The second electron miniband of an InGaAs-based superlattice with two layers in 7.5 nm

At zero in-plane momentum, an electron's envelope u(z) has H = −(d/dz) p (d/dz) + V, with p = (38.1/m) meV nm² for a relative mass m. These model layers repeat without end:

layer | material | d (nm) | V (meV) | m
1 | In0.52Al0.48As | 1.5 | 520 | 0.075
2 | In0.53Ga0.47As | 6 | 0 | 0.043

Enclose miniband 2 for all Bloch vectors, in meV.

All bounds are rounded outwards (lower ones down, upper ones up). Widths, gaps and percentages come from the printed bounds.

A free (Neumann) cut lets u jump, so it can only lower the levels. A hard (Dirichlet) one forces u = 0, and can only raise them. Neither leaves any dependence on the Bloch vector. Cutting all two interfaces leaves boxes with levels V + p(jπ/d)², from j = 0 if free and j = 1 if hard. Here p ≈ 508.0, 886.0 and pπ²/d² ≈ 2228, 242.9. Rounded outwards, the free levels start 0, 242, 520 and the hard ones 243, 972, 2187.

Each level is certified by a count. A layer's solution with end values u and w gives ⟨H − E⟩ = a(u² + w²) − 2buw, where q = √(|E − V|/p), a = pq cot qd and b = pq/sin qd (hyperbolic if E < V). Adding these forms gives an exact Schur complement, a cyclic matrix in which neighbouring interfaces couple by −b (the last by +b if u is antiperiodic). So the levels below E number Σ ⌊qd/π⌋, over layers with E > V, plus that matrix's negative pivots (Wittrick–Williams).

By Floquet theory the bottom of miniband 2 is the second antiperiodic level. At E = 325.7, with p and q unrounded in the later columns:

layer | E − V | q | qd | a | b
1 | −194.3 | 0.6184 | 0.928 | 430.664 | 294.562
2 | 325.7 | 0.6063 | 3.638 | 992.405 | −1128.474

From the interface before layer 1, the diagonal is 1423.069, 1423.069 and the corner entry −1423.036. These rounded entries have pivots 1423, 0.066, of the same signs as the exact ones, so the count is 1 + 0 = 1 and the bottom is above 325.7.

The top of miniband 2 is the second periodic level. At E = 540:

layer | E − V | q | qd | a | b
1 | 20 | 0.1984 | 0.298 | 328.607 | 343.719
2 | 540 | 0.7807 | 4.684 | 19.620 | −691.990

From the interface before layer 1, the diagonal is 348.227, 348.227 and the corner entry 348.271. These rounded entries have pivots 348, −0.088, of the same signs as the exact ones, so the count is 1 + 1 = 2 and the top is below 540.

Bisecting on the same count gives the levels for each choice of cut:

cut at | bottom ≥ | top ≤ | excess over the last row's width | time
every interface | 242 | 972 | 241% | –
middle of layer 1 only | 325.71 | 539.99 | none to these digits | 36 ms on average
middle of layer 2 only | 131 | 540 | 91% | –
no cut | 325.71 | 539.99 | – | 18 ms

With no cut, the bottom is also at most 325.72 and the top at least 539.98, so the width lies in [214.26, 214.28]. Miniband 1 ends in [131.27, 131.28], so the gap below lies in [194.43, 194.45]. Miniband 3 starts in [807.18, 807.19], so the gap above lies in [267.19, 267.21].